Random pinning in a harmonic kagome lattice: the zero-point energy

Atoms of mass 1 on the infinite kagome lattice (corner-sharing triangles) have one displacement x each. A site has 4 neighbours. A bond costs ½K(x_i − x_j)², with K = 1, and each site has a tether ½x². Independently, with probability 2/3, each tether is removed.
Bound the quantum ground-state energy per atom, e, with ħ = 1.

Bounds and ranges, including those in percent, are rounded outwards (lower ends down, upper ends up). Gaps and other percentages come from the printed bounds.

Let ξ = 1 or 0 be the factor on a tether's stiffness, so that ξ_k = ⟨ξᵏ⟩ = 1/3 for every k ≥ 1. With D the force-constant matrix in mass-weighted coordinates, e = ½ tr √D per atom. This is 1.090035 to 1.090036 if every ξ = 1, and 0.953462 to 0.953485 if every ξ = 0. It is jointly concave in the ξ's and, as a trace norm, jointly convex in their square roots. By Jensen's inequality, the uniform crystal with ξ = 1/3 gives e ≤ 1.0031, and that with ξ = 1/9 = ⟨√ξ⟩² gives e ≥ 0.9708. Raising one ξ lowers D^(−1/2), and with it the slope of e in any other, so e is also concave in the probability. Two pure domains thus give e ≥ 1/3 × 1.090035 + 2/3 × 0.953462 ≥ 0.9989.

At most μ₀ = 1 mode per atom can have ω > 0. The moments μ_k = tr Dᵏ per atom are sums over closed walks on the atoms. Staying has the weight (4 + ξ)/m, and stepping along a bond −K/m. Using one tether j times brings a factor ξ_j:
μ₁ = 4 + ξ₁ = 13/3
μ₂ = 20 + 8ξ₁ + ξ₂ = 23
μ₃ = 108 + 60ξ₁ + 12ξ₂ + ξ₃ = 397/3
μ₄ = 604 + 432ξ₁ + 112ξ₂ + 8ξ₁² + 16ξ₃ + ξ₄ = 7127/9

Now 2e sums ω over the modes, and μ_k sums ω²ᵏ. By Hölder's inequality, e ≤ ½√(μ₀μ₁) ≤ 1.0409 and e ≥ ½√(μ₁³/μ₂) ≥ 0.9404. Polynomials that are nonnegative for ω ≥ 0 and have no odd power beyond ω, summed over the modes, do better:
(ω − 1.5)²(ω − 2.5)²(ω² + 8ω + 19.75) = ω⁶ − 20.75ω⁴ + 238.1875ω² − 480ω + 277.734375 ≥ 0, so 960e ≤ 277.734375μ₀ + 238.1875μ₁ − 20.75μ₂ + μ₃, or e ≤ 1.0052.
ω(ω − 1.5)²(ω − 2.5)²(316ω³ + 2528ω² + 7201ω + 7680) = 316ω⁸ − 5597ω⁶ + 36387.25ω⁴ − 129135.9375ω² + 108000ω ≥ 0, so 216000e ≥ 129135.9375μ₁ − 36387.25μ₂ + 5597μ₃ − 316μ₄, or e ≥ 0.9866.

Such polynomials with n double roots need the moments up to μ_2n, and the best roots are Gauss nodes. The moments are exact, from an expansion in the fluctuations of ξ with the listed number of terms.
n | μ_2n/μ_(2n−1) | terms | e ≥ | e ≤ | gap/upper bound | seconds from n − 1 to n
2 | 5.98 | 22 | 0.9873 | 1.0046 | 1.7% | 0.003
3 | 6.22 | 72 | 0.9963 | 1.0015 | 0.52% | 0.004
4 | 6.34 | 218 | 0.99875 | 1.00079 | 0.20% | 0.006
5 | 6.43 | 640 | 0.99983 | 1.00061 | 0.078% | 0.007
6 | 6.48 | 1848 | 1.00019 | 1.00055 | 0.036% | 0.02
8 | 6.57 | 14722 | 1.000443 | 1.000516 | 0.0073% | 0.1
10 | 6.63 | 113019 | 1.000495 | 1.000512 | 0.0017% | 1
11 | 6.65 | 310090 | 1.000503 | 1.000512 | 0.00090% | 3
In all, 1.000503 ≤ e ≤ 1.000512.

The random mixture lies 0.150% to 0.153% above two pure domains. At other probabilities, with n = 12:
probability | μ₁ | μ₂ | e ≥ | e ≤ | excess over domains
0.1 | 4.9 | 28.1 | 1.076841 | 1.076842 | 0.042% to 0.044%
0.25 | 4.75 | 26.75 | 1.056916 | 1.056918 | 0.096% to 0.098%
0.5 | 4.5 | 24.5 | 1.023289 | 1.023291 | 0.149% to 0.151%
0.75 | 4.25 | 22.25 | 0.988972 | 0.988982 | 0.136% to 0.140%
0.9 | 4.1 | 20.9 | 0.967859 | 0.967913 | 0.074% to 0.083%